One biased qubit and two modes with longitudinal and quadrature coupling

With Pauli matrices X, Y, Z and untruncated oscillators a and b, in units of a's quantum,
H = 0.1X + 0.25Z + a†a + 0.5b†b + Z(a + a†) + [0.4iYb† + h.c.].
Bound the ground energy E from below, by sums of squares and by constraints on the ground state's moments.

Bounds are rounded outwards (lower ones down, upper ones up). Gaps and percentages come from the printed numbers, unless stated otherwise.

H is real. A Ritz state with up to 12 quanta gives E ≤ −1.2963788, which is S ≈ 1.03 below the uncoupled level at −0.269. Dropping the squares A†A with A = Z + a and 0.5A†A with A = 0.8iY + b leaves −1.32 + 0.1X + 0.25Z, so E ≥ −1.5893, a gap of 0.28 S.

Any other squares A†A may be dropped too, if what remains acts on the qubit alone. Letting A combine a, a†, b, b† and qubit operators of the same symmetry gives −1.4682, closing 41% of that gap. Further terms in A, the best pair first, with the runners-up in brackets:
Xb and Xb†: −1.3270, 90% closed (in their place, the pair with Xa would reach about −1.3285 and that with iYa −1.3898).
Za and Za†: −1.3042, 97% closed (in their place, the pair with iYb would reach about −1.3232 and that with iYa −1.3239).
iYa and iYa†: −1.3031, 98% closed (in their place, the pair with Xa would reach about −1.3031 and that with iYb −1.3035).

Pruned and rounded, such a certificate is H = R + Σ Qᵢⱼvᵢ†vⱼ, with Q positive semidefinite and given by its lower triangle:
v = (iY, Z, a, a†, Za, Za†, Xb, Xb†),
Q = [0.005; 0.05, 1.011; 0.024, 0.728, 0.621; 0.024, 0.272, 0.12, 0.139; −0.023, −0.255, −0.125, −0.125, 0.12; 0.023, 0.255, 0.125, 0.125, −0.12, 0.12; −0.011, −0.232, −0.054, −0.117, 0.056, −0.056, 0.464; 0.011, 0.168, 0.117, 0.054, −0.056, 0.056, 0, 0.036].
Expanding reproduces H's terms with oscillators, for example:
Za: 0.728 + 0.272 = 1
iYb: −0.232 − 0.168 = −0.4
a†a: 0.621 + 0.139 + 0.12 + 0.12 = 1
b†b: 0.464 + 0.036 = 0.5
a: −0.255 + 0.255 = 0
Xa: −0.023 + 0.023 = 0
iYa: −0.024 + 0.024 = 0
Zb: 0.011 − 0.011 = 0
a²: 0.12 − 0.12 = 0
Za²: 0.125 − 0.125 = 0
What remains is R = −1.311, so E ≥ −1.311. This short version closes 95% of the first gap.

Allowing every A that is linear in the oscillators is the same as minimizing ⟨H⟩ over moments of degree 2 with all ⟨A†A⟩ ≥ 0, and gives −1.3025. An eigenstate also has ⟨[H, O]⟩ = 0, which that optimum violates. Of the most violated cases, these four gain most, with shares from unrounded bounds:
[H, Za] = −1 − 0.2iYa − Za + 0.8(Xab − Xb†a) has the mean 0.053. Imposed alone, it closes 25% of what is left.
[H, Xb] = 0.4Z − 0.5Xb + 0.5iYb + 2i(Yab + Ya†b) − 0.8(Zb² − Zb†b) has the mean −0.061. Imposed alone, it closes 8.0% of what is left.
[H, iYb] = 0.4 + 0.5Xb − 0.5iYb − 0.2Zb + 2(Xab + Xa†b) has the mean 0.045. Imposed alone, it closes 6.3% of what is left.
[H, Xa] = iY − Xa + 0.5iYa + 2i(Ya² + Ya†a) − 0.8(Zab − Zb†a) has the mean 0.017. Imposed alone, it closes under 1% of what is left.
A ground state has ⟨O†[H, O]⟩ ≥ 0 as well, since O cannot lower its energy. The cases that limit the fourth moments are
O = a²: ⟨2Za†²a + 2a†²a²⟩ ≤ 0.
O = ab: ⟨0.4iYa†b†a + Za†b†b + 1.5a†b†ab⟩ ≤ 0.
O = b²: ⟨0.8iYb†²b + b†²b²⟩ ≤ 0.

In the table O runs over the products whose commutator fits the degree, and ⟨Oᵢ†[H, Oⱼ]⟩ is a positive matrix.
constraints | moments | lower bound | gap/S | time
degree 2: squares | 32 | −1.3025 | 0.0059 | 10 ms
and [H, O] | 32 | −1.2981 | 0.0017 | 10 ms
and O†[H, O] | 32 | −1.2981 | 0.0017 | 20 ms
degree 4: squares alone | 145 | −1.3025 | 0.0059 | 60 ms
and O†[H, O] for O = a², ab, b² | 145 | −1.29692 | 5.3e-4 | 50 ms
and [H, O] | 145 | −1.29659 | 2.1e-4 | 70 ms
and O†[H, O] | 145 | −1.2963803 | 1.5e-6 | 0.1 s
Squares of degree 4 alone gain nothing, as their quartic terms cannot cancel. The solver's residuals are bounded with the ground state's ‖aᵏψ‖ ≤ 1 and ‖bᵏψ‖ ≤ 0.8ᵏ, which follow from taking those powers for O. Maximizing ⟨H⟩ under the last row's constraints gives E ≤ −1.2948 with no trial state.

With ⟨H⟩ held below the Ritz bound, the sixth row encloses these moments of the equal mixture of ground states:
moment | first row's optimum (uncertified) | proved
⟨X⟩ | −0.062 | [−0.062, −0.058]
⟨Z⟩ | −0.912 | [−0.965, −0.962]
⟨Za⟩ | −0.952 | [−0.954, −0.951]
⟨iYb⟩ | 0.139 | [0.119, 0.122]
⟨a²⟩ | 0.952 | [0.951, 0.954]
⟨a†a⟩ | 0.926 | [0.937, 0.941]
⟨b†b⟩ | 0.041 | [0.025, 0.027]